The fourth gap of the optical superlattice 6 cos 2x + 8 cos 4x + 6 cos 10x

An atom on the infinite line has H = −d²/dx² + V with V = 6 cos 2x + 8 cos 4x + 6 cos 10x, of period π, in recoil units. Bound the gap between bands 4 and 5.

Bounds are rounded outwards (lower ones down, upper ones up). Percentages, and bounds on the gap for this V, come from the printed numbers.

V is even, so by Floquet theory gap n lies between the levels aₙ and bₙ that grow out of cos nx and sin nx. Here they are a₄ and b₄, of period π. Subdividing the period proves V ≥ v = −14.4, against −20 from the amplitudes alone.

a₄ is the third level among 1, cos 2x, cos 4x, …, where
V × 1 = 6 cos 2x + 8 cos 4x + 6 cos 10x
V cos 2x = 3 + 4 cos 2x + 3 cos 4x + 4 cos 6x + 3 cos 8x + 3 cos 12x
V cos 4x = 4 + 3 cos 2x + 6 cos 6x + 4 cos 8x + 3 cos 14x
V cos 6x = 4 cos 2x + 6 cos 4x + 3 cos 8x + 4 cos 10x + 3 cos 16x
V cos 8x = 3 cos 2x + 4 cos 4x + 3 cos 6x + 3 cos 10x + 4 cos 12x + 3 cos 18x
Twice the mean of f(H − E)g, for f and g up to cos 8x, is the matrix

  [−2E, 6, 8, 0, 0]
  [6, 8 − E, 3, 4, 3]
  [8, 3, 16 − E, 6, 4]
  [0, 4, 6, 36 − E, 3]
  [0, 3, 4, 3, 64 − E]

At E = 16.857 its pivots in Gaussian elimination (exact in sign) are −33.7, −7.79, 3.55, 1.94 and −0.121. As three are negative, min–max gives a₄ < 16.857. On the omitted waves H − E ≥ q² + v − E, where q ≥ 10 is the wave number. So the Schur complement is at least the matrix minus Σ uuᵀ/(q² + v − E), with u each wave's column of couplings. For the lower bound take E = 16.811:

omitted | u | denominator
cos 10x | (6, 0, 0, 4, 3) | 100 − 14.4 − 16.811 = 68.789
cos 12x | (0, 3, 0, 0, 4) | 144 − 14.4 − 16.811 = 112.789
cos 14x | (0, 0, 3, 0, 0) | 196 − 14.4 − 16.811 = 164.789
cos 16x | (0, 0, 0, 3, 0) | 256 − 14.4 − 16.811 = 224.789
cos 18x | (0, 0, 0, 0, 3) | 324 − 14.4 − 16.811 = 292.789

The entries that change are
(1, 1): −33.622 − 36/68.789 ≈ −34.145339
(1, 4): 0 − 24/68.789 ≈ −0.348893
(1, 5): 0 − 18/68.789 ≈ −0.261670
(2, 2): −8.811 − 9/112.789 ≈ −8.890795
(2, 5): 3 − 12/112.789 ≈ 2.893607
(3, 3): −0.811 − 9/164.789 ≈ −0.865615
(4, 4): 19.189 − 16/68.789 − 9/224.789 ≈ 18.916367
(4, 5): 3 − 12/68.789 ≈ 2.825554
(5, 5): 47.189 − 9/68.789 − 16/112.789 − 9/292.789 ≈ 46.885568

The pivots become −34.1, −7.84, 3.49, 1.92 and 0.110. As only two are negative, a₄ ≥ 16.811.

b₄ is the second level among sin 2x, sin 4x, sin 6x, …, where
V sin 2x = −4 sin 2x + 3 sin 4x + 4 sin 6x − 3 sin 8x + 3 sin 12x
V sin 4x = 3 sin 2x + 4 sin 8x + 3 sin 14x
V sin 6x = 4 sin 2x + 3 sin 8x + 4 sin 10x + 3 sin 16x
V sin 8x = −3 sin 2x + 4 sin 4x + 3 sin 6x + 3 sin 10x + 4 sin 12x + 3 sin 18x
V sin 10x = 4 sin 6x + 3 sin 8x + 3 sin 12x + 4 sin 14x + 3 sin 20x
Up to sin 10x the matrix is

  [−E, 3, 4, −3, 0]
  [3, 16 − E, 0, 4, 0]
  [4, 0, 36 − E, 3, 4]
  [−3, 4, 3, 64 − E, 3]
  [0, 0, 4, 3, 100 − E]

At E = 16.289 its pivots are −16.3, 0.264, 18.6, 0.244 and −3.34. As two are negative, b₄ < 16.289. For the lower bound take E = 16.235:

omitted | u | denominator
sin 12x | (3, 0, 0, 4, 3) | 144 − 14.4 − 16.235 = 113.365
sin 14x | (0, 3, 0, 0, 4) | 196 − 14.4 − 16.235 = 165.365
sin 16x | (0, 0, 3, 0, 0) | 256 − 14.4 − 16.235 = 225.365
sin 18x | (0, 0, 0, 3, 0) | 324 − 14.4 − 16.235 = 293.365
sin 20x | (0, 0, 0, 0, 3) | 400 − 14.4 − 16.235 = 369.365

The entries that change are
(1, 1): −16.235 − 9/113.365 ≈ −16.3143896
(1, 4): −3 − 12/113.365 ≈ −3.1058528
(1, 5): 0 − 9/113.365 ≈ −0.0793896
(2, 2): −0.235 − 9/165.365 ≈ −0.2894251
(2, 5): 0 − 12/165.365 ≈ −0.0725667
(3, 3): 19.765 − 9/225.365 ≈ 19.7250648
(4, 4): 47.765 − 16/113.365 − 9/293.365 ≈ 47.5931845
(4, 5): 3 − 12/113.365 ≈ 2.8941472
(5, 5): 83.765 − 9/113.365 − 16/165.365 − 9/369.365 ≈ 83.5644886

The pivots become −16.3, 0.262, 18.6, 0.429 and 6.29. As only one is negative, b₄ ≥ 16.235.

So 0.522 ≤ a₄ − b₄ ≤ 0.622. With other numbers of waves in each sector:

waves | b₄ | a₄ | uncertainty/gap | time
3 | [16.13, 16.52] | [13.6, 19.4] | 1076% | 3 ms
4 | [16.235, 16.291] | [16.70, 17.08] | 76% | 3 ms
5 | [16.235, 16.289] | [16.811, 16.857] | 17% | 3 ms
6 | [16.235, 16.289] | [16.811, 16.857] | 17% | 3 ms
7 | [16.23952, 16.23987] | [16.812, 16.854] | 7.4% | 3 ms
8 | [16.23952, 16.23979] | [16.8147, 16.8193] | 0.85% | 3 ms
9 | [16.2395414, 16.2395470] | [16.81498, 16.81521] | 0.041% | 3 ms
10 | [16.2395414, 16.2395460] | [16.8149981, 16.8150030] | 0.0017% | 3 ms
11 | [16.2395414, 16.2395460] | [16.8149981, 16.8150020] | 0.0015% | 3 ms
12 | [16.23954155, 16.23954158] | [16.8149982, 16.8150017] | 0.00061% | 3 ms

The gap therefore lies in [0.57545662, 0.57546015].

Perturbatively, a₄ − b₄ is about twice the amplitude for scattering from wave number −4 to 4. Keeping only forward steps:
−4 → −2 → 0 → 2 → 4: 3×3×3×3/(12×16×12) ≈ 0.0352
−4 → −2 → 0 → 4: 3×3×4/(12×16) ≈ 0.188
−4 → −2 → 2 → 4: 3×4×3/(12×12) ≈ 0.250
−4 → 0 → 2 → 4: 4×3×3/(16×12) ≈ 0.188
−4 → 0 → 4: 4×4/16 ≈ 1.00
Twice their sum is about 3.32, which is 5.77 times the true value.

Changing one amplitude:

amplitude of cos 10x | a₄ − b₄
−6 | [4.79, 4.80]
0 | [2.63, 2.64]
3 | [1.57, 1.58]
6 | [0.575, 0.576]
12 | [−1.09, −1.08]
18 | [−2.23, −2.22]

The change of sign proves that gap 4 closes for some amplitude between 6 and 12.